Order of two Bloch levels at Γ in a body-centred cubic lattice with space group I4₁32

A particle in the infinite continuum has H = −∇² + V, with

V = 0.5 C₁ + 0.5 C₂
C₁ = sin(x + y) + sin(x − y) + cyclic
C₂ = sin 3x cos y − cos 3x sin z + cyclic

Lengths are in units of a/2π and energies of (2πħ/a)²/2m, for a cube of side a. Reciprocal vectors G = (h, j, l) have integer entries with h + j + l even, and |G|² = h² + j² + l².

At Bloch vector k = (0, 0, 0), sector A is even under (x, y, z) → (y + π/2, −x + π/2, z + 3π/2), and odd under (y + 3π/2, x + π/2, −z + π/2). Sector B is even under (−x + π/2, −z + π/2, −y + π/2) and (y + π/2, −x + π/2, z + 3π/2). Bound their lowest levels, E_A and E_B, and Δ = E_B − E_A. “+ cyclic” adds the two images, under x → y → z → x, of all the terms before it in its sum.

Bounds and percentage ranges are rounded outwards (lower limits down, upper ones up). Percentages and bounds on Δ come from the printed numbers.

Term by term V ≥ −(0.5×6 + 0.5×6) = −6, and subdividing the cell proves V ≥ v = −3.01.

Sector A has symmetrized waves of kinetic energy 2, 6, 6, …, of which 25 are needed.

function | kinetic energy t | mean square
f₁ = cos x cos z − sin y sin z | 2 | 1/2
f₂ = cos 2x sin y sin z + cos x cos 2y cos z | 6 | 1/4
f₃ = sin 2x cos y cos z − sin x sin 2y sin z | 6 | 1/4
f₄ = cos x sin y cos 2z | 6 | 1/8
f₅ = cos 2x sin 2z + cos 2y sin 2z | 8 | 1/2
f₆ = cos 3x sin y + cos x sin 3y | 10 | 1/2
f₇ = cos 3x cos z + sin 3y sin z | 10 | 1/2
f₈ = sin 2x sin 2y cos 2z | 12 | 1/8
f₉ = cos 3x cos 2y cos z − cos 2x sin 3y sin z | 14 | 1/4
f₁₀ = sin 3x sin 2y sin z + sin 2x cos 3y cos z | 14 | 1/4
f₁₁ = sin 3x cos y sin 2z + sin x cos 3y sin 2z | 14 | 1/4
f₁₂ = cos 3x sin y cos 2z − cos x sin 3y cos 2z | 14 | 1/4
f₁₃ = sin 4z | 16 | 1/2
f₁₄ = cos 4x sin y sin z − cos x cos 4y cos z | 18 | 1/4
f₁₅ = sin 4x cos y cos z + sin x sin 4y sin z | 18 | 1/4
f₁₆ = sin x cos y sin 4z | 18 | 1/8
f₁₇ = sin 4x sin 2y + sin 2x sin 4y | 20 | 1/2
f₁₈ = cos 4x sin 2z − cos 4y sin 2z | 20 | 1/2
f₁₉ = cos 2x sin 4z − cos 2y sin 4z | 20 | 1/2
f₂₀ = sin 4x sin 2y cos 2z − sin 2x sin 4y cos 2z | 24 | 1/4
f₂₁ = cos 5x cos z − sin 5y sin z | 26 | 1/2
f₂₂ = cos 4x sin 3y sin z + cos 3x cos 4y cos z | 26 | 1/4
f₂₃ = sin 3x cos y sin 4z − sin x cos 3y sin 4z | 26 | 1/4
f₂₄ = cos 5x cos 2y cos z + cos 2x sin 5y sin z | 30 | 1/4
f₂₅ = sin 5x cos y sin 2z − sin x cos 5y sin 2z | 30 | 1/4

C₁f₁ = f₃ + 2 f₄ + (1/2) f₅
C₂f₁ = (1/2) f₃ − f₄ + (1/2) f₆ − (1/2) f₁₀ − (1/2) f₁₂ + (1/2) f₁₃ + (1/2) f₁₅ − (1/4) f₁₈ + (1/4) f₁₉
Vf₁ = 0.75 f₃ + 0.5 f₄ + 0.25 f₅ + 0.25 f₆ − 0.25 f₁₀ − 0.25 f₁₂ + 0.25 f₁₃ + 0.25 f₁₅ − 0.125 f₁₈ + 0.125 f₁₉
C₁f₃ = (1/2) f₁ + (1/2) f₂ − (1/2) f₇ + f₈ − (1/2) f₉ + (1/2) f₁₁
C₂f₃ = (1/4) f₁ + (1/4) f₉ + (1/4) f₁₁ + (1/4) f₁₄ + (1/2) f₁₆ + (1/4) f₁₇ − (1/4) f₂₀ − (1/4) f₂₁ + (1/4) f₂₂ + (1/4) f₂₃ − (1/4) f₂₄ − (1/4) f₂₅
Vf₃ = 0.375 f₁ + 0.25 f₂ − 0.25 f₇ + 0.5 f₈ − 0.125 f₉ + 0.375 f₁₁ + 0.125 f₁₄ + 0.25 f₁₆ + 0.125 f₁₇ − 0.125 f₂₀ − 0.125 f₂₁ + 0.125 f₂₂ + 0.125 f₂₃ − 0.125 f₂₄ − 0.125 f₂₅

So f₁ has energy θ = 2, and squared couplings (after normalization) w₃ = 0.75²/2 = 0.28125, w₄ = 0.5²/4 = 0.0625, w₅ = 0.25² = 0.0625, w₆ = 0.25² = 0.0625, w₁₀ = 0.25²/2 = 0.03125, w₁₂ = 0.25²/2 = 0.03125, w₁₃ = 0.25² = 0.0625, w₁₅ = 0.25²/2 = 0.03125, w₁₈ = 0.125² = 0.015625 and w₁₉ = 0.125² = 0.015625. Orthogonal to f₁ and f₃, H ≥ t + v ≥ 6 − 3.01 = 2.99. So E = 1.827 is a lower bound if the Schur complement of H − E on f₁ and f₃ is nonnegative. Each other function lowers that by at most the product of its couplings over t + v − E, which leaves 1/2 × [[a, b], [b, c]], with
a = 0.173 − 0.0625/1.163 − 0.0625/3.163 − 0.0625/5.163 − 0.0625/9.163 − 0.0625/11.163 − 0.03125/13.163 − 0.03125/15.163 ≥ 0.0705
c = 2.0865 − 0.03125/1.163 − 0.0625/5.163 − 0.0625/7.163 − 0.078125/9.163 − 0.0234375/13.163 − 0.015625/15.163 − 0.0078125/19.163 − 0.03125/21.163 − 0.015625/25.163 ≥ 2.0249
b = 0.375
As a > 0 and ac ≥ b², E_A ≥ 1.827. From above, f₁ + u f₃ has energy (2 + 0.75 u + 3 u²)/(1 + 0.5 u²), and u = −0.18 gives E_A ≤ 1.931.

Sector B starts at t = 0, 2, 6, …, of which eight are needed.

function | t | mean square
g₁ = 1 | 0 | 1
g₂ = sin(x + y) + sin(x − y) + cyclic | 2 | 3
g₃ = sin 2x cos y sin z + cyclic | 6 | 3/8
g₄ = cos(2x + 2y) + cos(2x − 2y) + cyclic | 8 | 3
g₅ = sin 3x cos y − cos 3x sin z + cyclic | 10 | 3/2
g₆ = sin 3x sin 2y cos z − cos 3x sin y sin 2z + cyclic | 14 | 3/4
g₇ = cos 4x + cos 4y + cos 4z | 16 | 3/2
g₈ = cos 4x cos 2y − cos 4x cos 2z + cyclic | 20 | 3/2

C₁g₁ = g₂
C₂g₁ = g₅
Vg₁ = 0.5 g₂ + 0.5 g₅
C₁g₂ = 3 g₁ + 4 g₃ − (1/2) g₄
C₂g₂ = 2 g₃ + (1/2) g₄ + g₆ − g₇ − (1/2) g₈
Vg₂ = 1.5 g₁ + 3 g₃ + 0.5 g₆ − 0.5 g₇ − 0.25 g₈

Here θ = 0, and w₂ = 0.5²×3 = 0.75 and w₅ = 0.5²×(3/2) = 0.375. Keeping g₁ and g₂, with E = −0.42 below 6 − 3.01:
a = 0.42 − 0.375/7.41 ≥ 0.369
c = 7.26 − 3.375/3.41 − 0.1875/11.41 − 0.375/13.41 − 0.09375/17.41 ≥ 6.22
b = 1.5
As a > 0 and ac ≥ b², E_B ≥ −0.42. From above, g₁ + u g₂ has energy (3 u + 6 u²)/(1 + 3 u²), and u = −0.22 gives E_B ≤ −0.32.

So far −2.351 ≤ Δ ≤ −2.147, which already puts B lower. Now let P project on a sector's n functions of least kinetic energy, listed above or not. Ritz's upper bound ignores the rest. Schur's lower bound keeps the couplings to them, but lowers V to −3.01 among them. Aronszajn's lowers W = V + 3.01 ≥ 0 to WP(PWP)⁻¹PW, and also bounds the second level, which Temple's inequality needs.

sector | n | Ritz (upper) | Schur | Aronszajn | Temple | (upper − best lower)/splitting | time
A | 1 | 2.00 | 1.68 | 1.71 | 1.33 | 13% | 4 ms
A | 4 | 1.916 | 1.863 | 1.865 | 1.805 | 2.3% | 4 ms
A | 9 | 1.897 | 1.878 | 1.878 | 1.843 | 0.84% | 5 ms
A | 20 | 1.8844 | 1.8820 | 1.8821 | 1.8750 | 0.10% | 6 ms
A | 44 | 1.8824506 | 1.8824417 | 1.8824418 | 1.8823719 | 0.00039% | 10 ms
B | 1 | 0.00 | −1.52 | −1.34 | −2.21 | 59% | 5 ms
B | 3 | −0.345 | −0.398 | −0.396 | −0.510 | 2.3% | 4 ms
B | 8 | −0.3820 | −0.3844 | −0.3844 | −0.3952 | 0.11% | 5 ms
B | 19 | −0.383961 | −0.383976 | −0.383976 | −0.384156 | 0.00066% | 6 ms

Hence −2.2664266 ≤ Δ ≤ −2.2664028, and B is lower. Among all the levels at this k (uncertified), E_A is shared by bands 7 to 9 and E_B is band 1.

First-order perturbation theory gives Δ = −2. Second order gives 2 − 0.34375/4 − 0.0625/6 − 0.0625/8 − 0.0625/12 − 0.0625/14 − 0.03125/16 − 0.03125/18 ≈ 1.8824715 for A, which is provably too high, by 0.00092% to 0.0014% of |Δ|. For B it gives 0 − 0.75/2 − 0.375/10 ≈ −0.4125000, which is provably too low, by about 1.3% of |Δ|.

Against E_A ≈ 1.88244 (from a more precise calculation), at n = 9 the Ritz value, 1.89654, is 0.01410 too high and the Schur bound, 1.87863, is 0.00381 too low. The omitted part of the state has mean kinetic energy 16 and mean potential −0.1 (uncertified), where the bound assumes −3.01. Giving every omitted function the least of their kinetic energies, 14, makes the Schur bound 1.87477, which multiplies its error by 2.0. Using the floor −6 instead makes the Schur bound 1.87156, which multiplies its error by 2.9.